Weighted cluster bounds for the Hubbard model on a chain with triangles and four sites per cell at n = 1

Spin-½ electrons move on an infinite one-dimensional lattice with sites A, B, C and D in each cell. Each cell's bonds, with the far end's cell offset in brackets, are of four types:
  α: A–B
  β: A–C
  γ: A–D, A–D(1)
  δ: B–D, B–D(1)
Coordination numbers are 4 for A and D, 3 for B, and 1 for C.

  H = −Σ_bonds t T_ij + Σ_sites U d_i,

with T_ij = Σ_σ (c†_iσ c_jσ + h.c.), n_i = n_i↑ + n_i↓ and d_i = n_i↑ n_i↓. Here t = 1 and U = 1. There is n = 1 electron per site, and e is the ground-state energy per site. How well do clusters of 2 to 7 sites, and stars, bound e from below?

Bounds are rounded outwards (lower ones down, upper ones up), and levels are rounded down unless marked “about”. Unless stated otherwise, gaps and percentages come from the printed numbers.

Single bonds. Sharing each site's terms equally among its bonds writes H − μ Σ n_i, with μ = 0.5, as a sum of two-site operators h.
  α, 1 per cell (1 = A, 2 = B): h = −T_12 + 0.25 d_1 + (1/3) d_2 − 0.125 n_1 − (1/6) n_2. With N = 0 to 4 electrons the lowest levels are 0, −7/48 − (1/48)√2305 ≥ −1.1461, −2.1512, −7/48 − (1/48)√2305 ≥ −1.1461 and 0.
  β, 1 per cell (1 = A, 2 = C): h = −T_12 + 0.25 d_1 + d_2 − 0.125 n_1 − 0.5 n_2. The levels are 0, −0.3125 − 0.0625√265 ≥ −1.3300, −0.3125 − 0.0625√1049 ≥ −2.3368, −0.3125 − 0.0625√265 ≥ −1.3300 and 0.
  γ, 2 per cell (1 = A, 2 = D): h = −T_12 + 0.25(d_1 + d_2) − 0.125(n_1 + n_2). The levels are 0, −1.125, −0.125 − 0.125√257 ≥ −2.1290, −1.125 and 0.
  δ, 2 per cell (1 = B, 2 = D): h = −T_12 + (1/3) d_1 + 0.25 d_2 − (1/6) n_1 − 0.125 n_2. The levels are 0, −7/48 − (1/48)√2305 ≥ −1.1461, −2.1512, −7/48 − (1/48)√2305 ≥ −1.1461 and 0.
A cell has ⟨Σ n_i⟩ = 4, so e ≥ [−2.1512 − 2.3368 + 2 × (−2.129) + 2 × (−2.1512) + 0.5 × 4]/4 = −2.7621.

Stars. Give each site its own terms, with μ = 0.5, and half of each of its bonds. Its neighbours then enter through a single orbital 2, with hopping ½√(Σt²).
  A: Σt² = 4 × 1², so h = −T_12 + d_1 − 0.5 n_1, with lowest level −0.25 − 0.25√65 ≥ −2.2656 at N = 2.
  B: Σt² = 3 × 1², so h = −√0.75 T_12 + d_1 − 0.5 n_1, with lowest level −2 at N = 2.
  C: Σt² = 1², so h = −0.5 T_12 + d_1 − 0.5 n_1, with lowest level −0.25 − 0.25√17 ≥ −1.2808 at N = 2.
  D: Σt² = 4 × 1², so h = −T_12 + d_1 − 0.5 n_1, with lowest level −0.25 − 0.25√65 ≥ −2.2656 at N = 2.
So e ≥ [−2.2656 − 2.0000 − 1.2808 − 2.2656 + 0.5 × 4]/4 = −1.4530.

Upper bounds come from trial states. Uncorrelated sites, filled at random so as to minimize just the on-site terms, have energy 0. A Hartree–Fock state with no appreciable local spins and about equal densities on equivalent sites gives e ≤ −1.1706. Matrix-product states of bond dimension 16, 40 and 100 give e ≤ −1.1333, −1.1780 and −1.1846. A gap is the distance from a lower bound to −1.1846, relative to the energy 1.1846 gained over the uncorrelated sites.

Anderson's clusters. Averaging a ground state over the lattice's symmetries keeps its energy and gives equivalent terms equal means. So if a cluster operator h has the same total coefficient, for each type of term, as one cell of H − μ Σ n_i, then 4e − 4μ = ⟨h⟩, which is at least the lowest level λ of h over all sectors of particle number and Sᶻ. Each bound has its own best μ, and a cluster's means refer to a mixture of the lowest states of h with the right density. Several clusters (I, II, …) may share h, and then their λ add. In equal sharing, each of them counts once for every symmetric copy that it has per cell. The table gives the lower bound on e when each total is shared equally, and when the shares are optimized. Sites are named by position, so B1 is site B of cell 1.
row | sites | shape | bonds | largest sector | equal weights | optimized | gap | seconds
(a) | A0 B0 D0; A0 B0 C0 | triangle; path | 1α 1γ 1δ; 1α 1β | 9 | −1.7977 | −1.7309 | 46% | 0.2
(b) | A0 B0 C0 D0 | triangle, one dangling site | 1α 1β 1γ 1δ | 36 | −1.6478 | −1.6478 | 39% | <0.1
(c) | A0 B0 C0 D0 D1 | two triangles, one dangling site | 1α 1β 2γ 2δ | 100 | −1.2677 | −1.2677 | 7.0% | <0.1
(d) | A0 B0 C0 A1 B1 D1 | two triangles, one dangling site | 2α 1β 2γ 2δ | 400 | −1.4367 | −1.3597 | 15% | 0.6
(e) | A0 B0 C0 D0 B1 D1 | two triangles, two dangling sites | 1α 1β 2γ 3δ | 400 | −1.3360 | −1.2605 | 6.4% | 0.6
(f) | A0 B0 C0 D0 A1 B1 D1 | three triangles, one dangling site | 2α 1β 3γ 3δ | 1225 | −1.3422 | −1.2572 | 6.1% | 2
With equal weights (d), (e) and (f) each lose to some smaller cluster. Optimized, (e) with 6 sites beats every equal-weight row.

Number the sites as listed, from 1. Row (a) has bonds α 12, γ 13, δ 23 in I and α 12, β 13 in II. Its optimized weights, at μ = 1.53, round to
  h on I = −0.94 T_12 − 2 T_13 − 2 T_23 + 0.47 d_1 + d_2 + d_3 − 0.72 n_1 − 1.54 n_2 − 1.53 n_3.
  h on II = −0.06 T_12 − T_13 + 0.53 d_1 + d_3 − 0.81 n_1 + 0.01 n_2 − 1.53 n_3.
With 0, 1, 2, … electrons the lowest levels are about 0.00, −4.66, −9.015, −9.012, −8.62, −7.04, −5.11 on I; 0.00, −2.23, −4.035, −4.032, −4.028, −3.74, −3.13 on II. The proved minima give e ≥ [−9.0154 − 4.0349 + 1.53 × 4]/4 ≥ −1.7326. A separate certificate, not shown, has less rounded coefficients, and its own minima over all particle numbers give −1.7309.

Row (d) has bonds α 12 45, β 13, γ 16 46, δ 26 56. Its optimized weights, at μ = 0.61, round to
  h = −0.9 T_12 − 0.1 T_45 − T_13 − 1.28 T_16 − 0.72 T_46 − 1.1 T_26 − 0.9 T_56 + d_1 + 0.77 d_2 + 0.23 d_5 + d_3 + d_6 − 0.53 n_1 − 0.08 n_4 − 0.4 n_2 − 0.21 n_5 − 0.61 n_3 − 0.61 n_6.
The levels are about 0.00, −3.05, −5.86, −6.87, −7.65, −7.876, −7.881, −7.882, −7.82, −6.59, −5.15, −3.15, −0.88. The proved minimum gives e ≥ [−7.8825 + 0.61 × 4]/4 ≥ −1.3607. A separate certificate with less rounded coefficients gives −1.3597.

Row (e) has bonds α 12, β 13, γ 14 16, δ 24 26 56. Its optimized weights, at μ = 0.35, round to
  h = −T_12 − T_13 − 0.98 T_14 − 1.02 T_16 − 0.92 T_24 − 0.99 T_26 − 0.09 T_56 + d_1 + 1.05 d_2 − 0.05 d_5 + d_3 + 0.35 d_4 + 0.65 d_6 − 0.35 n_1 − 0.41 n_2 + 0.06 n_5 − 0.35 n_3 − 0.12 n_4 − 0.23 n_6.
The levels are about 0.00, −2.96, −5.71, −6.28, −6.39, −6.445, −6.441, −6.37, −6.18, −4.83, −3.11, −1.09, 1.20. The proved minimum gives e ≥ [−6.4450 + 0.35 × 4]/4 ≥ −1.2613. A separate certificate with less rounded coefficients gives −1.2605.

Row (f) has bonds α 12 56, β 13, γ 14 17 57, δ 24 27 67. In its certificate, at μ = 0.5, h is the sum over rows of the coefficient times the average of the operators.
operators | equal share | mean at equal shares (uncertified) | optimized coefficient, rounded
T_ij on α bonds, total −1:
  T_12 | 1/2 | 0.61 | −0.95
  T_56 | 1/2 | 1.48 | −0.05
T_ij on γ bonds, total −2:
  T_14 | 1/3 | 0.67 | −0.9
  T_17 | 1/3 | 0.53 | −0.98
  T_57 | 1/3 | 0.99 | −0.12
T_ij on δ bonds, total −2:
  T_24 | 1/3 | 1.24 | −0.8
  T_27 | 1/3 | 0.94 | −1.01
  T_67 | 1/3 | 0.99 | −0.19
d_i on A, total 1:
  d_1 | 1/2 | 0.18 | 1
  d_5 | 1/2 | 0.11 | 0
d_i on B, total 1:
  d_2 | 1/2 | 0.22 | 0.99
  d_6 | 1/2 | 0.11 | 0.01
d_i on D, total 1:
  d_4 | 1/2 | 0.23 | 0.31
  d_7 | 1/2 | 0.18 | 0.69
n_i on A, total −0.5:
  n_1 | 1/2 | 0.90 | −0.45
  n_5 | 1/2 | 0.75 | −0.05
n_i on B, total −0.5:
  n_2 | 1/2 | 0.98 | −0.45
  n_6 | 1/2 | 0.75 | −0.05
n_i on D, total −0.5:
  n_4 | 1/2 | 1.07 | −0.2
  n_7 | 1/2 | 0.90 | −0.3
The terms that leave no choice add −T_13 + d_3 − 0.5 n_3.
The levels are about 0.00, −2.92, −5.63, −6.34, −6.66, −6.87, −7.025, −7.031, −7.036, −6.97, −6.81, −5.58, −3.99, −2.13, 0.00. The proved minimum gives e ≥ [−7.0362 + 0.5 × 4]/4 ≥ −1.2591. A separate certificate with less rounded coefficients gives −1.2572. Equal weights let ⟨T_56⟩ exceed ⟨T_12⟩ by 0.87, and the optimum brings both to about 0.69.

Reweighting (f) gains 0.0850, or 54% of its gap at equal weights. By the unrounded bounds of separate runs, reweighting only T_ij gives 83% of that gain, only n_i gives 10% and only d_i gives 10%. Reweighting all but T_ij gives 12%, all but n_i gives 92% and all but d_i gives 83%.

The gap 0.0726 of (f) splits among the terms of H by the difference of their uncertified means:
term | coefficient per site | mean in the bound | in the best trial state | part of the gap
T_ij on α bonds | −0.25 | 0.692 | 0.821 | −0.032
T_ij on β bonds | −0.25 | 1.572 | 1.535 | 0.009
T_ij on γ bonds | −0.5 | 0.681 | 0.617 | 0.032
T_ij on δ bonds | −0.5 | 1.168 | 1.033 | 0.068
d_i on A | 0.25 | 0.184 | 0.188 | 0.001
d_i on B | 0.25 | 0.151 | 0.150 | −0.0003
d_i on C | 0.25 | 0.447 | 0.390 | −0.014
d_i on D | 0.25 | 0.152 | 0.188 | 0.009

Result: −1.2572 ≤ e ≤ −1.1846, a gap of 6.1%. The lower bound comes from the separate certificate for row (f). The best mean-field energy found, −1.1706, is too high by 0.0140 to 0.0866.